Eight neutrons in the 0k17/2 shell with pairing and a hexadecapole force: bounds on the lowest I = 2 level

Eight neutrons occupy one j = 17/2 orbit, a finite basis of 18 states. In MeV,
H = −2 n₀ − 0.65 n₂ − 0.05 n₄ + 0.39 n₆ + 0.36 n₈ − 0.07 n₁₀ − 0.39 n₁₂ − 0.03 n₁₄ + 0.44 n₁₆,
where n_J counts the pairs of angular momentum J = 0, 2, …, 16. The pair energies are those of a hexadecapole–hexadecapole attraction, rounded, with a further 1 MeV of attraction for J = 0. Bound E, the lowest of the 32 levels with total spin I = 2.

Bounds are rounded outwards (lower ones down, upper ones up), and the certificate's collected terms down. Gaps and percentages come from the printed numbers.

⟨H⟩ depends only on the mean n_J ≥ 0, so minimizing it under any conditions that every state obeys bounds E from below. There are 8·7/2 = 28 pairs, so E ≥ 28·(−2) = −56. Written as a sum over pairs, I² fixes X = 6 n₂ + 20 n₄ + 42 n₆ + 72 n₈ + 110 n₁₀ + 156 n₁₂ + 210 n₁₄ + 272 n₁₆ at I(I + 1) + 8·6·j(j + 1) = 6 + 3876 = 3882. These sum rules give −21.18, at n₀ ≈ 13.73 and n₁₆ ≈ 14.27.

The square of the rank-k multipole operator (k = 2, …, 17) can't be negative. Recoupled into pairs, it is G_k = 8 + 2 Σ R_k(J) n_J ≥ 0, with R_k(J) = −18{17/2 17/2 J; 17/2 17/2 k} (a 6j symbol). With v particles unpaired (the seniority), the quasi-spin Casimir gives n₀ = (8 − v)(12 − v)/36. The levels divide into 1 with v = 2, 4 with v = 4, 11 with v = 6 and 16 with v = 8, so n₀ ≤ 5/3.

Of these 17 inequalities the minimum violates nine. Each step imposes the violated one that raises the bound most. Only the closest runners-up are named, and bounds come from the unrounded minima.
1. G₁₁ ≈ 8 − 2 n₀ + 0.9118 n₂ − 0.565 n₄ + 0.3878 n₆ − 0.3473 n₈ + 0.4639 n₁₀ − 0.6766 n₁₂ − 0.2446 n₁₄ − 0.0104 n₁₆ is −19.6 there. Imposing G₁₁ ≥ 0 gives E ≥ −12.56, at n₀ ≈ 4.24, n₂ ≈ 5.43 and n₁₄ ≈ 18.33. In its place, n₀ ≤ 5/3 would give −14.00, G₁₃ (which was −19) would give −14.46 and G₇ (which was −26) would give −15.09.
2. G₃ = 8 − (9044 n₀ + 7091 n₂ + 3241 n₄ − 994 n₆ − 3766 n₈ − 3595 n₁₀ − 329 n₁₂ + 3640 n₁₄ + 1904 n₁₆)/4522 is −23.7 there. Imposing G₃ ≥ 0 gives E ≥ −10.07, at n₀ ≈ 3.84, n₁₀ ≈ 10.03, n₁₂ ≈ 3.51 and n₁₄ ≈ 10.62. In its place, G₁₇ (which was −8.3) would give −10.33, n₀ ≤ 5/3 would give −11.15 and G₇ (which was −4.7) would give −11.24.
3. G₁₃ ≈ 8 − 2 n₀ + 0.9582 n₂ − 0.6115 n₄ + 0.2747 n₆ + 0.2067 n₈ − 0.6965 n₁₀ − 0.2793 n₁₂ − 0.0258 n₁₄ − 0.0005 n₁₆ is −7.9 there. Imposing G₁₃ ≥ 0 gives E ≥ −9.94, at n₀ ≈ 1.67, n₂ ≈ 2.48, n₁₀ ≈ 5.33, n₁₂ ≈ 11.28 and n₁₄ ≈ 7.25. In its place, n₀ ≤ 5/3 would give −9.94.
4. G₂ = 8 + (6460 n₀ + 5749 n₂ + 4195 n₄ + 2050 n₆ − 290 n₈ − 2285 n₁₀ − 3251 n₁₂ − 2360 n₁₄ + 1360 n₁₆)/3230 is −4.67 there. Imposing G₂ ≥ 0 gives E ≥ −9.91, at n₀ ≈ 1.99, n₂ ≈ 2.94, n₁₀ ≈ 4.92, n₁₂ ≈ 11.81, n₁₄ ≈ 3.93 and n₁₆ ≈ 2.41.
5. G₅ ≈ 8 − 2 n₀ − 0.983 n₂ + 0.4206 n₄ + 0.8345 n₆ + 0.0042 n₈ − 0.7209 n₁₀ − 0.0181 n₁₂ + 0.707 n₁₄ − 0.9303 n₁₆ is −2.1 there. Imposing G₅ ≥ 0 gives E ≥ −9.19, at n₀ ≈ 0.0688, n₂ ≈ 5.14, n₆ ≈ 0.649, n₁₀ ≈ 0.0385, n₁₂ ≈ 18.90 and n₁₆ ≈ 3.20. In its place, G₁₇ (which was −0.21) would give −9.79.
6. G₁₂ ≈ 8 + 2 n₀ − 1.0065 n₂ + 0.7724 n₄ − 0.6705 n₆ + 0.5802 n₈ − 0.3031 n₁₀ − 0.5584 n₁₂ − 0.0918 n₁₄ − 0.0025 n₁₆ is −8.04 there. Imposing G₁₂ ≥ 0 gives E ≥ −9.17, at n₀ ≈ 1.82, n₂ ≈ 2.76, n₆ ≈ 0.819, n₁₀ ≈ 4.15, n₁₂ ≈ 11.92, n₁₄ ≈ 4.25 and n₁₆ ≈ 2.29. In its place, G₆ (which was −3.9) would give −9.18.
7. Imposing n₀ ≤ 5/3 gives E ≥ −9.08, at n₀ = 5/3, n₂ ≈ 2.828, n₄ ≈ 0.3171, n₆ ≈ 0.5256, n₁₀ ≈ 4.150, n₁₂ ≈ 12.065, n₁₄ ≈ 4.122 and n₁₆ ≈ 2.324.
Now all 17 hold, and G₁₃ is no longer tight. For a certificate, subtract the conditions with rounded multipliers, collect terms, and give all 28 pairs the lowest coefficient:
H ≥ H − 0.2368 G₁₁ − 0.4673 G₃ − 0.4296 G₂ − 0.3382 G₅ − 0.1236 G₁₂ − 0.5535 (5/3 − n₀) − 0.004565 (X − 3882)
≥ 4.0348 − 0.4683 n₀ − 0.4684 n₂ − 0.4683 n₄ − 0.4683 n₆ − 0.3102 n₈ − 0.4684 n₁₀ − 0.4684 n₁₂ − 0.4685 n₁₄ − 0.4685 n₁₆
≥ 4.0348 − 28·0.4685 ≥ −9.09. The unrounded certificate, which isn't printed, proves the stronger −9.08.
Leaving out one group at a time, the linear program falls to −11.22 without the odd-rank G_k, to −9.94 without the even-rank G_k and to −9.17 without seniority.

Trial states in this sector bound E from above. The one of seniority 2, with n_J ≈ 1.67, 1.58, 1.94, 2.53, 2.92, 3.20, 3.57, 4.39, 6.20, gives E ≤ −1.43. One of greatest G₂, with n_J ≈ 1.02, 1.30, 3.14, 3.27, 3.10, 2.70, 2.47, 3.65, 7.36, gives E ≤ 1.34. The best I = 2 vector in 1,492 determinants (0.2 s), with n_J ≈ 0.94, 2.21, 1.42, 1.67, 2.16, 4.13, 6.18, 5.31, 3.97, gives E ≤ −3.07. The best vector's excess of 6.02 MeV over −9.09 comes from the certificate's terms (multiplier times value in the unrounded state), led by 0.4296·5.17 for G₂ (37%), 0.3382·2.92 for G₅ (16%), 0.2368·3.63 for G₁₁ (14%), 0.4673·1.58 for G₃ (12%) and 0.1236·3.67 for G₁₂ (8%).

For O of the form a†a†a† (T1) or a†a†a (T2), the three-body terms of O†O + OO† ≥ 0 cancel, which leaves 46 matrix conditions on the n_J, of size ≤ 9. Step 7 violates 33, above all T2 at rank 21/2. That one implies 49 n₀ − 21 n₂ + 102 n₄ − 2 n₆ + 62 n₈ − 20 n₁₀ − 25 n₁₂ + 16 n₁₄ + 5 n₁₆ ≥ 0, where step 7 has −253, and this cut alone gives −7.75. With all 46, a minimum (uncertified) has n_J ≈ 1.67, 2.00, 0.84, 1.11, 1.97, 4.22, 7.51, 5.38, 3.30.
conditions | E ≥ | gap | time
sum rules | −21.18 | 401% | <1 ms
linear program | −9.08 | 133% | 2 ms
+ T1 | −6.29 | 71% | 30 ms
+ T2 | −5.48 | 53% | 90 ms
Gaps to the upper bound are shares of the 4.52 MeV of binding below 1.45, the mean energy of all states. So −5.48 ≤ E ≤ −3.07 MeV, with the lower bound from the T2 row, whose own certificate isn't printed.

Nearby spins have these numbers of levels, two lower bounds and upper bound.
I | levels | linear program | + T1, T2 | E ≤
0 | 12 | −9.20 | −5.52 | −5.10
1 | 10 | −6.76 | −4.11 | −0.83
2 | 32 | −9.08 | −5.48 | −3.07
3 | 30 | −7.87 | −4.94 | −1.67
4 | 51 | −9.02 | −5.43 | −3.71
5 | 48 | −7.82 | −4.88 | −1.86
6 | 66 | −8.92 | −5.34 | −2.97
7 | 61 | −7.73 | −4.80 | −1.85
The ground state lies at or below −5.10. Run on all 40 possible spins, listed or not, the linear program leaves I ≤ 26 for it, the least bound among the rest being −4.98 at I = 28. Adding T1 and T2 leaves I = 0, 2, 4, 6 or 8, the least bound among the rest being −5.09 at I = 10.